A rank-one comparison for the transverse-field Ising model on a graph of six sites and seven bonds

Each site has a spin ½ with Pauli matrices X, Y, Z, and a string is a product of these. Enclose the lowest eigenvalue E₀ of
  (a) H = 2Z₁Z₂ + Z₂Z₃ + Z₂Z₄ + Z₃Z₄ + Z₃Z₅ + 2Z₄Z₅ + Z₄Z₆ − 3X₁ − 2X₂ − 3X₃ − 2X₄ − 2X₅ − 2X₆
  (b) H = −Z₁Z₂ − 2Z₂Z₃ − 2Z₂Z₄ − 2Z₃Z₄ − Z₃Z₅ − Z₄Z₅ − Z₄Z₆ − 3X₁ − 4X₂ − 4X₃ − 4X₄ − 4X₅ − 4X₆
  (c) H = 2Z₁Z₂ + 2Z₂Z₃ + Z₂Z₄ + 2Z₃Z₄ + Z₃Z₅ + 2Z₄Z₅ + 2Z₄Z₆ − 5X₁ − 4X₂ − 5X₃ − 4X₄ − 4X₅ − 4X₆

Bounds, including intermediate ones, are rounded outwards (lower ones down, upper ones up). Percentages come from the rounded numbers as printed.

(a) Write H = T + V, with T the field. Flipping all spins changes neither. In the Z basis and in binary order from all up, with the first spin kept up, V = 9, 7, 3, 1, −1, 1, 1, 3, 3, 1, 1, −1, −3, −1, 3, 5, 1, −1, −5, −7, −5, −3, −3, −1, −1, −3, −3, −5, −3, −1, 3, 5. Adding the two minima gives E₀ ≥ −14 − 7 = −21.

By Perron–Frobenius the ground state is even under that flip, and an even excitation of T's ground state φ reverses at least two X's. In the even sector, T's lowest level is −14 and its next is Δ = 2(2 + 2) = 8 higher, so there T ≥ −6 − 8|φ⟩⟨φ|. With D = V + 9.56, this gives H + 15.56 ≥ D − Δ|φ⟩⟨φ|. As D is positive, the right side is nonnegative just when ⟨φ|D⁻¹|φ⟩ ≤ 1/Δ, and φ weights all configurations equally. Counting equal values of V together, 32⟨φ|D⁻¹|φ⟩ is
  1/2.56 + 3/4.56 + 6/6.56 + 7/8.56 + 6/10.56 + 5/12.56 + 2/14.56 + 1/16.56 + 1/18.56 ≤ 3.9989 ≤ 32/8,
which proves E₀ ≥ −15.56.

For an upper bound, take these blocks side by side (unnormalized, with Z = 1 on ↑):
  4|↑↑↑⟩ + 5|↑↑↓⟩ + 7|↑↓↑⟩ + 6|↑↓↓⟩ + 6|↓↑↑⟩ + 7|↓↑↓⟩ + 5|↓↓↑⟩ + 4|↓↓↓⟩ on sites 1, 2 and 3, with ⟨X₁⟩ = 59/63, ⟨X₂⟩ = 58/63, ⟨Z₂⟩ = ⟨Z₃⟩ = 0, ⟨X₃⟩ = 62/63, ⟨Z₁Z₂⟩ = −22/63, ⟨Z₂Z₃⟩ = −11/63
  2|↑↑↑⟩ + 2|↑↑↓⟩ + 3|↑↓↑⟩ + 4|↑↓↓⟩ + 4|↓↑↑⟩ + 3|↓↑↓⟩ + 2|↓↓↑⟩ + 2|↓↓↓⟩ on sites 4, 5 and 6, with ⟨X₄⟩ = ⟨X₅⟩ = 28/33, ⟨Z₄⟩ = ⟨Z₅⟩ = 0, ⟨X₆⟩ = 32/33, ⟨Z₄Z₅⟩ = −17/33, ⟨Z₄Z₆⟩ = −7/33
A term's mean is the product of its parts' means in the blocks. This gives ⟨H⟩ = 2·(−22/63) − 11/63 + 2·(−17/33) − 7/33 − 3·(59/63) − 2·(58/63) − 3·(62/63) − 2·(28/33) − 2·(28/33) − 2·(32/33) = −1159/77 ≤ −15.0519.

Hence −15.56 ≤ E₀ ≤ −15.0519, a gap of 48% of the trial energy's depth below the lowest level of the field alone (at −14). Numerically (uncertified) E₀ ≈ −15.3095, so the upper bound has 51% of the slack.

(b) Now V = −10, −8, −6, −4, 2, 0, 2, 0, 0, 2, 0, 2, 4, 2, 0, −2, 0, 2, 4, 6, 4, 2, 4, 2, 2, 4, 2, 4, −2, −4, −6, −8. Adding the two minima gives E₀ ≥ −23 − 10 = −33.

In the even sector, T's lowest level is −23 and its next is Δ = 2(3 + 4) = 14 higher, so there T ≥ −9 − 14|φ⟩⟨φ|. With D = V + 15.55, this gives H + 24.55 ≥ D − Δ|φ⟩⟨φ|. Then 32⟨φ|D⁻¹|φ⟩ is
  1/5.55 + 2/7.55 + 2/9.55 + 2/11.55 + 2/13.55 + 6/15.55 + 10/17.55 + 6/19.55 + 1/21.55 ≤ 2.2843 ≤ 32/14,
which proves E₀ ≥ −24.55.

For an upper bound, take these blocks side by side:
  |↑⟩ + |↓⟩ on site 1, with ⟨X₁⟩ = 1, ⟨Z₁⟩ = 0
  5|↑↑↑⟩ + 3|↑↑↓⟩ + 3|↑↓↑⟩ + 3|↑↓↓⟩ + 3|↓↑↑⟩ + 3|↓↑↓⟩ + 3|↓↓↑⟩ + 5|↓↓↓⟩ on sites 2, 3 and 4, with ⟨X₂⟩ = ⟨X₃⟩ = ⟨X₄⟩ = 12/13, ⟨Z₂⟩ = ⟨Z₃⟩ = ⟨Z₄⟩ = 0, ⟨Z₂Z₃⟩ = ⟨Z₂Z₄⟩ = ⟨Z₃Z₄⟩ = 4/13
  |↑⟩ + |↓⟩ on site 5, with ⟨X₅⟩ = 1, ⟨Z₅⟩ = 0
  |↑⟩ + |↓⟩ on site 6, with ⟨X₆⟩ = 1, ⟨Z₆⟩ = 0
This gives ⟨H⟩ = −2·(4/13) − 2·(4/13) − 2·(4/13) − 3 − 4·(12/13) − 4·(12/13) − 4·(12/13) − 4 − 4 = −311/13 ≤ −23.9230.

Hence −24.55 ≤ E₀ ≤ −23.9230, a gap of 68% of the trial energy's depth below the lowest level of the field alone (at −23). Numerically E₀ ≈ −24.2796, so the upper bound has 57% of the slack.

(c) Now V = 12, 8, 6, 2, −2, 2, 0, 4, 2, −2, 0, −4, −4, 0, 2, 6, 2, −2, −4, −8, −8, −4, −6, −2, 0, −4, −2, −6, −2, 2, 4, 8. Adding the two minima gives E₀ ≥ −26 − 8 = −34.

In the even sector, T's lowest level is −26 and its next is Δ = 2(4 + 4) = 16 higher, so there T ≥ −10 − 16|φ⟩⟨φ|. With D = V + 17.27, this gives H + 27.27 ≥ D − Δ|φ⟩⟨φ|. Then 32⟨φ|D⁻¹|φ⟩ is
  2/9.27 + 2/11.27 + 5/13.27 + 6/15.27 + 4/17.27 + 6/19.27 + 2/21.27 + 2/23.27 + 2/25.27 + 1/29.27 ≤ 1.9992 ≤ 32/16,
which proves E₀ ≥ −27.27.

For an upper bound, take these blocks side by side:
  3|↑↑↑⟩ + 4|↑↑↓⟩ + 5|↑↓↑⟩ + 4|↑↓↓⟩ + 4|↓↑↑⟩ + 5|↓↑↓⟩ + 4|↓↓↑⟩ + 3|↓↓↓⟩ on sites 1, 2 and 3, with ⟨X₁⟩ = ⟨X₃⟩ = 32/33, ⟨X₂⟩ = 31/33, ⟨Z₂⟩ = ⟨Z₃⟩ = 0, ⟨Z₁Z₂⟩ = ⟨Z₂Z₃⟩ = −8/33
  3|↑↑↑⟩ + 4|↑↑↓⟩ + 4|↑↓↑⟩ + 5|↑↓↓⟩ + 5|↓↑↑⟩ + 4|↓↑↓⟩ + 4|↓↓↑⟩ + 3|↓↓↓⟩ on sites 4, 5 and 6, with ⟨X₄⟩ = 31/33, ⟨Z₄⟩ = ⟨Z₅⟩ = 0, ⟨X₅⟩ = ⟨X₆⟩ = 32/33, ⟨Z₄Z₅⟩ = ⟨Z₄Z₆⟩ = −8/33
This gives ⟨H⟩ = 2·(−8/33) + 2·(−8/33) + 2·(−8/33) + 2·(−8/33) − 5·(32/33) − 4·(31/33) − 5·(32/33) − 4·(31/33) − 4·(32/33) − 4·(32/33) = −296/11 ≤ −26.9090.

Hence −27.27 ≤ E₀ ≤ −26.9090, a gap of 40% of the trial energy's depth below the lowest level of the field alone (at −26). Numerically E₀ ≈ −27.1579, so the upper bound has 69% of the slack.